Ground-state conditions on ⟨ZZ⟩ for the mixed-field Ising antiferromagnet on the simplex-decorated square lattice, J = (1, 1, 1), g = 4, h = 5

Spins 1/2 with Pauli matrices X, Y, Z sit on the infinite square lattice with every site replaced by a fully connected group of sites, one for each of its bonds. Its 2D cell has four sites (A1 to A4), and A2(0,−1) is A2 shifted by (0,−1) cells. Each cell's eight bonds form three symmetry classes:
class 1, J₁ = 1: A1–A3, A1–A4, A2–A3, A2–A4 (making squares)
class 2, J₂ = 1: A1–A2, A3–A4 (making dimers)
class 3, J₃ = 1: A1–A2(0,−1), A3–A4(1,0) (making dimers)
H = Σ J ZᵢZⱼ − h Σ Xᵢ − g Σ Zᵢ counts each bond once, with g = 4 and h = 5. Bound z₁, the mean of ⟨ZZ⟩ over the class-1 bonds, from both sides, for every periodic state that has the least energy per site, e.

Bounds and ranges are rounded outwards (lower ends down, upper ends up), and a tiny safety margin can shift even round values. Widths and percentages come from the printed numbers.

Let z₁, z₂, z₃ be the means of ⟨ZZ⟩ over each class, x that of ⟨X⟩ over the sites and m that of ⟨Z⟩ over the sites. Then e = z₁ + 0.5 z₂ + 0.5 z₃ − 5x − 4m. A ground state is stationary, ⟨[H, O]⟩ = 0 for any local O. It is also stable, ⟨P†[H, P]⟩ ≥ 0, as no local operator P can lower its energy (Bratteli–Kishimoto–Robinson). Both conditions are linear in the state, so they survive averaging over symmetries.

Call A1 site 0 and its neighbours A3, A4, A2, A2(0,−1) sites 1 to 4. Then
  [H, Z₀]/2i = 5Y₀
  [H, Y₀]/2i = 4X₀ − 5Z₀ − X₀Z₁ − X₀Z₂ − X₀Z₃ − X₀Z₄
For P = aZ₀ + ibY₀, stability reads a²(5x) + 2ab(5) + b²(4m + 5x − 2z₁ − z₂ − z₃) ≥ 0 for all real a and b. In particular a = ±b gives 10x + 4m − 2z₁ − z₂ − z₃ + 10 ≥ 0 and 10x + 4m − 2z₁ − z₂ − z₃ − 10 ≥ 0.
Stationarity of Y₀Z₁, with equivalent strings merged, is
  −x + 4⟨X₀Z₁⟩ + 5⟨Y₀Y₁⟩ − 5z₁ − ⟨X₀Z₁Z₂⟩ − ⟨X₀Z₁Z₃⟩ − ⟨X₀Z₁Z₄⟩ = 0.

Any state bounds e from above. These repeat a unit along the given cell vectors, perhaps with commuting or disjoint gates on top, so that interval arithmetic can evaluate them on the infinite lattice.
optimized unit | repeated by | e ≤
four unentangled spins | (1,0) (0,1) | −5.8648
four spins with 8 commuting gates exp(−iθSᶻSᶻ), one a bond, in local axes | (1,0) (0,1) | −5.9187
one 16-site cluster | (2,0) (0,2) | −5.9122
one 16-site cluster joined by four 4-site gates | (2,0) (0,2) | −5.9199

The matrix ⟨P†Q⟩ over any list of operators is positive semidefinite in every state. A ground state averaged over symmetries keeps its energy, so entries can be equated under translations and 8 point operations, and many vanish or coincide by spin symmetries and time reversal. Optimizing over the remaining entries, or moments, is a semidefinite program, whose dual certificate is verified in interval arithmetic. The list is centred on A1, with 1 included, and reach is the sum of an operator's sites' distances from the centre, in bonds. This positivity uses X, Y, Z to reach 2 (33); H's own bond strings to reach 3 (13); other Pauli strings on bonds to reach 2 (56); products of spins two steps apart to reach 2 (81). Stability uses X, Y, Z to reach 2 (33); bond strings to reach 1 (36). The equations come from those short products O of two listed operators whose commutator needs no new moment. Each row minimizes and maximizes z₁, and also e where no trial energy is assumed.
row | constraints | moments | equations | z₁ | width, of the possible 2 | e | seconds for z₁
1 | positivity, and e at most the unentangled state's | 1083 | 0 | −0.004 to 0.238 | 12% | ≥ −5.9201 | 3
2 | positivity, and e at most the best trial state's | 1083 | 0 | 0.110 to 0.122 | 0.60% | ≥ −5.9201 | 3
3 | positivity and stationarity, with no trial state | 1083 | 62 | −0.675 to 0.682 | 68% | −5.9201 to 7.4936 | 2
4 | row 3, and stability for P on one site | 1083 | 62 | 0.103 to 0.122 | 0.95% | −5.9201 to −5.8646 | 3
5 | row 3, and stability for sums of one-site operators | 1215 | 94 | 0.115 to 0.117 | 0.10% | −5.9201 to −5.9186 | 4
6 | row 5, with bond strings in those sums | 1481 | 193 | 0.115 to 0.117 | 0.10% | −5.9201 to −5.9199 | 9
7 | row 6 without stationarity | 1481 | 0 | 0.115 to 0.117 | 0.10% | −5.9201 to −5.9198 | 8
8 | row 6, and e at most the best trial state's | 1481 | 193 | 0.115 to 0.117 | 0.10% | ≥ −5.9201 | 7
9 | row 8 with longer lists | 3352 | 261 | 0.116 to 0.117 | 0.050% | ≥ −5.9200 | 73

Row 9 takes X, Y, Z to reach 3 (69); H's own bond strings to reach 4 (16); three-spin products to reach 2 (162) for positivity. The trial energy alone (row 2) leaves a window of 0.012, stability and stationarity alone (row 6) leave 0.002, and together (row 8) they leave 0.002.

The rows' certificates aren't printed. Row 9 gives the best lower bound on e, and a trial state the best upper one. So −5.9200 ≤ e ≤ −5.9199. Diagonalizing 16 sites with periods (2,0) (0,2) gives an uncertified −5.9201, which the lower bound rules out for the infinite lattice.
The result is 0.116 ≤ z₁ ≤ 0.117, from row 9. The unentangled state has 0.177, which is ruled out, and the best trial state has 0.116. Row 8 also bounds other symmetry-averaged means:
mean | proved range
z₂ | 0.115 to 0.117
z₃ | 0.105 to 0.106
x | 0.903 to 0.904
ZZ on A1–A3(−1,0) (2 steps apart) | 0.171 to 0.173
ZZ on A1–A1(0,1) (2 steps apart) | 0.171 to 0.173
ZZ on A1–A1(1,0) (3 steps apart) | 0.162 to 0.170

At other fields, row 6 needs no trial state to give:
h | z₁ | e | width of e's range, relative to its lower end
2 | 0.268 to 0.270 | −3.3464 to −3.3460 | 0.012%
3 | 0.197 to 0.199 | −4.1657 to −4.1654 | 0.0072%
4 | 0.149 to 0.151 | −5.0284 to −5.0282 | 0.0040%
6 | 0.091 to 0.092 | −6.8323 to −6.8321 | 0.0029%
7 | 0.072 to 0.073 | −7.7597 to −7.7595 | 0.0026%
9 | 0.047 to 0.048 | −9.6466 to −9.6464 | 0.0021%